A sum of squares for spinless fermions on a graph of six sites and eight bonds

The c are fermion operators, and n = c†c. There are N particles. Enclose the lowest eigenvalue E₀ of
  (a) H = 2n₁n₂ + 2n₂n₃ − n₂n₄ − n₂n₅ − n₂n₆ − n₄n₅ − n₄n₆ − n₅n₆ − (c†₁c₂ + c†₂c₃ + c†₂c₄ + c†₂c₅ + c†₂c₆ − c†₄c₅ − c†₄c₆ − c†₅c₆ + h.c.); N = 3
  (b) H = 2n₁n₂ + 2n₂n₃ + 2n₂n₄ + 2n₂n₅ + 2n₂n₆ + 2n₄n₅ + 2n₄n₆ + 2n₅n₆ − (c†₁c₂ + c†₂c₃ + c†₂c₄ + c†₂c₅ + c†₂c₆ + 2c†₄c₅ + 2c†₄c₆ + 2c†₅c₆ + h.c.); N = 4

Bounds are rounded outwards (lower ones down, upper ones up). Unless stated otherwise, percentages come from the rounded numbers as printed.

(a) The aim is to write the energy as a constant plus squares A†A, whose means cannot be negative. H is unchanged by complex conjugation and the site permutations (4 5 6), (1 3) and (4 5). Average the ground state over the group that these generate, and write ≃ between operators that then have equal means. Then H ≃ −4c†₁c₂ − 6c†₂c₄ + 6c†₄c₅ + 4n₁n₂ − 3n₂n₄ − 3n₄n₅. Take
  A₁ = 2c₄ + 2c₅ + 2c₆ + 7n₂c₁ + n₂c₃
    A₁†A₁ = 4n₄ + 4n₅ + 4n₆ + 49n₁n₂ + n₂n₃ + (4c†₄c₅ + 4c†₄c₆ + 4c†₅c₆ + 7n₂c†₁c₃ + 14n₂c†₁c₄ + 14n₂c†₁c₅ + 14n₂c†₁c₆ + 2n₂c†₃c₄ + 2n₂c†₃c₅ + 2n₂c†₃c₆ + h.c.) ≃ 12n₄ + 24c†₄c₅ + 50n₁n₂ + 14n₂c†₁c₃ + 96n₂c†₁c₄
  A₂ = n₁c₂ − n₃c₂
    A₂†A₂ = n₁n₂ + n₂n₃ − 2n₁n₂n₃ ≃ 2n₁n₂ − 2n₁n₂n₃
  A₃ = 3c†₂ + n₁c†₂ + n₂c†₁ + n₂c†₃ + 3n₂c†₅ − n₃c†₂
    A₃†A₃ = 9 + 7n₁ + 2n₂ − 5n₃ − 8n₁n₂ − 2n₁n₃ + 4n₂n₃ − 9n₂n₅ + 2n₁n₂n₃ − (4c†₁c₂ + 2c†₂c₃ + 9c†₂c₅ + n₁c†₂c₃ + 3n₁c†₂c₅ + n₂c†₁c₃ + 3n₂c†₁c₅ + 3n₂c†₃c₅ − n₃c†₁c₂ − 3n₃c†₂c₅ + h.c.) ≃ 9 + 2n₁ + 2n₂ − 12c†₁c₂ − 18c†₂c₄ − 4n₁n₂ − 2n₁n₃ − 9n₂n₄ − 2n₂c†₁c₃ − 12n₂c†₁c₄ + 2n₁n₂n₃
  A₄ = 5 − 5n₅ + 6c†₄c₅ (a G condition, as squares of one-body operators are called)
    A₄†A₄ = 25 + 11n₅ − 36n₄n₅ + (30c†₄c₅ + h.c.) ≃ 25 + 11n₄ + 60c†₄c₅ − 36n₄n₅
  (Σn − 3) ≃ −3 + 2n₁ + n₂ + 3n₄, whose mean is 0
Let W = 3A₁†A₁ + 24A₂†A₂ + 24A₃†A₃ + 6A₄†A₄ − 34(Σn − 3), and compare it with the energy term by term:
operator | coefficient in W | in 72H
c†₁c₂ | 24·(−12) = −288 | −288
c†₂c₄ | 24·(−18) = −432 | −432
c†₄c₅ | 3·24 + 6·60 = 432 | 432
n₁n₂ | 3·50 + 24·2 + 24·(−4) = 102 | 288
n₂n₄ | 24·(−9) = −216 | −216
n₄n₅ | 6·(−36) = −216 | −216
n₄ | 3·12 + 6·11 − 34·3 = 0 | 0
n₂c†₁c₄ | 3·96 + 24·(−12) = 0 | 0
n₂c†₁c₃ | 3·14 + 24·(−2) = −6 | 0
n₁n₂n₃ | 24·(−2) + 24·2 = 0 | 0
n₂ | 24·2 − 34 = 14 | 0
n₁ | 24·2 − 34·2 = −20 | 0
n₁n₃ | 24·(−2) = −48 | 0
1 | 24·9 + 6·25 − 34·(−3) = 468 | 0
So 72H ≃ W − 468 + 20n₁ − 14n₂ + 186n₁n₂ + 48n₁n₃ + 6n₂c†₁c₃. As ⟨W⟩ ≥ 0 and products of n's have means in [0, 1] and the other terms in [−½, ½], E₀ ≥ (−468 − 14 − 3)/72 = −485/72 ≥ −6.7362.

For an upper bound, take the state (unnormalized; a ket lists its sites' occupations, and its own creation operators stand in the order of those sites):
  2|100110⟩ − 2|100101⟩ + 2|100011⟩ + 7|010110⟩ − 7|010101⟩ + 7|010011⟩ + 2|001110⟩ − 2|001101⟩ + 2|001011⟩ + 6|000111⟩ on sites 1, 2, 3, 4, 5 and 6, with ⟨c†₁c₂⟩ = ⟨c†₂c₃⟩ = ⟨c†₂c₄⟩ = ⟨c†₂c₅⟩ = ⟨c†₂c₆⟩ = 14/69, ⟨c†₄c₅⟩ = ⟨c†₄c₆⟩ = ⟨c†₅c₆⟩ = −19/69, ⟨n₁n₂⟩ = ⟨n₂n₃⟩ = 0, ⟨n₂n₄⟩ = ⟨n₂n₅⟩ = ⟨n₂n₆⟩ = 98/207, ⟨n₄n₅⟩ = ⟨n₄n₆⟩ = ⟨n₅n₆⟩ = 31/69
This gives −10·(14/69) + 6·(−19/69) = −254/69 from the hopping and −3·(98/207) − 3·(31/69) = −191/69 from the interaction. So ⟨H⟩ = −445/69 ≤ −6.4492.

Hence −6.7362 ≤ E₀ ≤ −6.4492, a gap of 7.8% of the energy that the trial state gains by hopping (3.681). Numerically (uncertified) E₀ ≈ −6.4495, so the lower bound has over 99% of the slack. Of the unrounded lower bound's slack in the ground state, in shares rounded to add up, the squares in turn hold 31%, 0%, 21%, 8%, and the leftover terms 40%.

(b) Average as before. Then H ≃ −4c†₁c₂ − 6c†₂c₄ − 12c†₄c₅ + 4n₁n₂ + 6n₂n₄ + 6n₄n₅. Take
  A₁ = 9c†₁ + 2c†₂
    A₁†A₁ = 85 − 81n₁ − 4n₂ − (18c†₁c₂ + h.c.) ≃ 85 − 81n₁ − 4n₂ − 36c†₁c₂
  A₂ = 4c†₂ + 13c†₄ − 2c†₅ + 26c†₆ + 5n₂c†₅ − 4n₂c†₆ − n₅c†₂ − 15n₅c†₆ + 3n₆c†₂ + 13n₆c†₅
    A₂†A₂ = 865 − 203n₂ − 169n₄ − 566n₅ − 526n₆ + 122n₂n₅ + 289n₂n₆ + 432n₅n₆ − 244n₂n₅n₆ − (52c†₂c₄ + 9c†₂c₅ + 154c†₂c₆ − 26c†₄c₅ + 338c†₄c₆ + 121c†₅c₆ + 65n₂c†₄c₅ − 52n₂c†₄c₆ − 9n₂c†₅c₆ − 13n₅c†₂c₄ − 112n₅c†₂c₆ − 195n₅c†₄c₆ + 39n₆c†₂c₄ + 87n₆c†₂c₅ + 169n₆c†₄c₅ + h.c.) ≃ 865 − 203n₂ − 1261n₄ − 430c†₂c₄ − 866c†₄c₅ + 411n₂n₄ + 432n₄n₅ − 8n₂c†₄c₅ − 2n₄c†₂c₅ + 52n₄c†₅c₆ − 244n₂n₄n₅
  A₃ = c†₂c†₃ (a Q condition, as squares of pairs c†c† are called)
    A₃†A₃ = 1 − n₂ − n₃ + n₂n₃ ≃ 1 − n₁ − n₂ + n₁n₂
  (Σn − 4) ≃ −4 + 2n₁ + n₂ + 3n₄, whose mean is 0
Let W = 8A₁†A₁ + A₂†A₂ + 194A₃†A₃ + 421(Σn − 4):
operator | in W | in 72H
c†₁c₂ | 8·(−36) = −288 | −288
c†₂c₄ | −430 | −432
c†₄c₅ | −866 | −864
n₁n₂ | 194 | 288
n₂n₄ | 411 | 432
n₄n₅ | 432 | 432
n₁ | 8·(−81) + 194·(−1) + 421·2 = 0 | 0
n₂ | 8·(−4) − 203 + 194·(−1) + 421 = −8 | 0
n₄ | −1261 + 421·3 = 2 | 0
n₄c†₂c₅ | −2 | 0
n₂c†₄c₅ | −8 | 0
n₄c†₅c₆ | 52 | 0
n₂n₄n₅ | −244 | 0
1 | 8·85 + 865 + 194 + 421·(−4) = 55 | 0
So 72H ≃ W − 55 + 8n₂ − 2n₄ − 2c†₂c₄ + 2c†₄c₅ + 94n₁n₂ + 21n₂n₄ + 8n₂c†₄c₅ + 2n₄c†₂c₅ − 52n₄c†₅c₆ + 244n₂n₄n₅. Thus E₀ ≥ (−55 − 2 − 1 − 1 − 4 − 1 − 26)/72 = −5/4 = −1.25.

For an upper bound, take the state:
  |111100⟩ − |111010⟩ + |110110⟩ + |110101⟩ + 7|101110⟩ + 5|101101⟩ − 2|101011⟩ + |011110⟩ + |011101⟩ on sites 1, 2, 3, 4, 5 and 6, with ⟨c†₁c₂⟩ = ⟨c†₂c₃⟩ = 1/7, ⟨c†₂c₄⟩ = ⟨c†₂c₅⟩ = ⟨c†₂c₆⟩ = 1/12, ⟨c†₄c₅⟩ = −11/84, ⟨c†₄c₆⟩ = 1/6, ⟨c†₅c₆⟩ = 37/84, ⟨n₁n₂⟩ = ⟨n₂n₃⟩ = ⟨n₅n₆⟩ = 1/21, ⟨n₂n₄⟩ = 5/84, ⟨n₂n₅⟩ = 1/28, ⟨n₂n₆⟩ = 1/42, ⟨n₄n₅⟩ = 17/28, ⟨n₄n₆⟩ = 9/28
This gives −4·(1/7) − 6·(1/12) − 4·(−11/84) − 4·(1/6) − 4·(37/84) = −125/42 from the hopping and 6·(1/21) + 2·(5/84) + 2·(1/28) + 2·(1/42) + 2·(17/28) + 2·(9/28) = 50/21 from the interaction. So ⟨H⟩ = −25/42 ≤ −0.5952.

Hence −1.25 ≤ E₀ ≤ −0.5952, a gap of 22% of the energy that the trial state gains by hopping (2.976). Numerically E₀ ≈ −0.6478, so the lower bound has 92% of the slack. The squares hold 7%, 10%, 0%, and the leftover terms 83%.